Torsional levels of methyl carbamate

Let φ be the O–C–O–C dihedral angle of methyl carbamate (SMILES COC(N)=O). In cm⁻¹, on 2π-periodic functions,

H = −(d/dφ)F(d/dφ) + V, F = 1.57 − 0.07 cos φ + 0.2 cos 2φ,
V = 2475 − 1318 cos φ − 1112 cos 2φ − 33 cos 3φ + 18 cos 4φ − 30 cos 5φ.

V was fitted to MP2/def2-TZVP energies along a relaxed scan (rms error 20 cm⁻¹), and F to the inverse reduced moment of inertia; the rounded numbers define H. Let E₀ < E₁ < … be the levels whose states are even in φ. Bound the ground level E₀ and the spacings above it, and find what they prove about the shape of methyl carbamate. All claims are about this model, not about experiment.

Bounds, including derived ones, the tabulated min U and any figure marked "at least" or "at most", are rounded outwards (lower ones down, upper ones up). Percentages come from the printed numbers.

Between 0° and 180°, V peaks at 106° (3794.3). The well at 0° has V = 0.000 and V″ = 6525.00, so its harmonic quantum is √(2·1.70000·6525.00) = 148.946 and its harmonic ground level 74.473. The well at 180° has V = 2762.000 and V″ = 1795.00, so its harmonic quantum is √(2·1.84000·1795.00) = 81.275 and its harmonic ground level 2802.638.

For any S(φ), Barta's inequality with exp S gives E₀ ≥ min U, where U = V − (FS′)′ − FS′². A cosine series S makes U a polynomial in cos φ, whose minimum is checked by Sturm's theorem.

S = 43.28 cos φ gives U ≈ 1098.2286 − 1221.5981 cos φ + 168.0839 cos 2φ − 52.7963 cos 3φ + 111.6579 cos 4φ − 30.0000 cos 5φ, with the minimum 73.5448 at 6°.

S = 47.42529 cos φ − 1.02933 cos 2φ gives a U with the minima 73.62355 at 0° and 73.62356 at 11°.

S = 51.02318 cos φ − 2.471276 cos 2φ + 0.241162 cos 3φ gives a U with the minima 73.62451 at 0°, 73.62452 at 11° and 73.62541 at 111°.

cosines in S | best min U found | distance to the upper bound 73.625601, relative to the zero-point energy 73.6 | time
1 | 73.544 | 0.11% | 70 ms
2 | 73.6235 | 0.0029% | 100 ms
3 | 73.6245 | 0.0015% | 200 ms
4 | 73.625584 | 2.3×10⁻⁵% | 300 ms

Excited levels need another argument. Keep cos mφ for m ≤ M. Within the omitted waves H ≥ 1.36m², and only the first 5 of them couple back, so a finite matrix bounds every level from below. That floor passes E₁₂ only from m ≈ √(2803/1.36) = 45.4. The upper ends are Ritz values, and the results after this table use M = 64. Rows that would repeat the one above are left out.

M | E₀ | E₁₂ | time
16 | [−95, 75] | [719, 3543] | 10 ms
24 | [73.6241, 73.6260] | [1306, 3136] | 20 ms
32 | [73.625600, 73.625601] | [1963, 2969] | 30 ms
40 | [73.625600, 73.625601] | [2514, 2803] | 40 ms
48 | [73.625600, 73.625601] | [2802.810215, 2802.810216] | 50 ms

In this table Barta's bound with 4 cosines is passed at M = 32. The lowest harmonic level, 74.473, is too high by at least 0.84.

With E₁ in [363.5278, 363.5279], the spacing E₁ − E₀ is 289.90 to 289.91. The same truncation works in the other sector, where the bounds are subtracted before rounding. Among sin mφ, the lowest level is 146.27 to 146.28 above E₀. E₀ is about 3720.7 below the lowest peak, at 106°.

Which levels belong to the well at 180°? A Ritz vector's residual, over the certified distance to the neighbouring levels, bounds the error in any probability (Davis–Kahan), here by 5×10⁻⁸. The weights from 106° to 180°, with its symmetric images, are:

level | energy | weight
E₀ | [73.625600, 73.625601] | ≤ 0.001
E₁ | [363.5278, 363.5279] | ≤ 0.001
E₂ | [642.9380, 642.9381] | ≤ 0.001
E₉ | [2328.4478, 2328.4479] | ≤ 0.001
E₁₀ | [2533.4108, 2533.4109] | ≤ 0.001
E₁₁ | [2729.7292, 2729.7293] | ≤ 0.001
E₁₂ | [2802.810215, 2802.810216] | ≥ 0.999

The omitted levels, E₃ to E₈, have weights of at most 0.001. So E₁₂ is the first of these levels to lie mostly in that range, and it is below the well's rim, 3794.3. That conformer of methyl carbamate is 2729.1 to 2729.2 cm⁻¹ above the ground level. Against the well at 0°, the minima alone would say 2762.00, and the harmonic levels 2728.17.

Gaps and ratios use the printed bounds unless stated. Intermediate decimals and uncertified values are each rounded from full precision, but the harmonic levels and the differences between wells use the printed ones.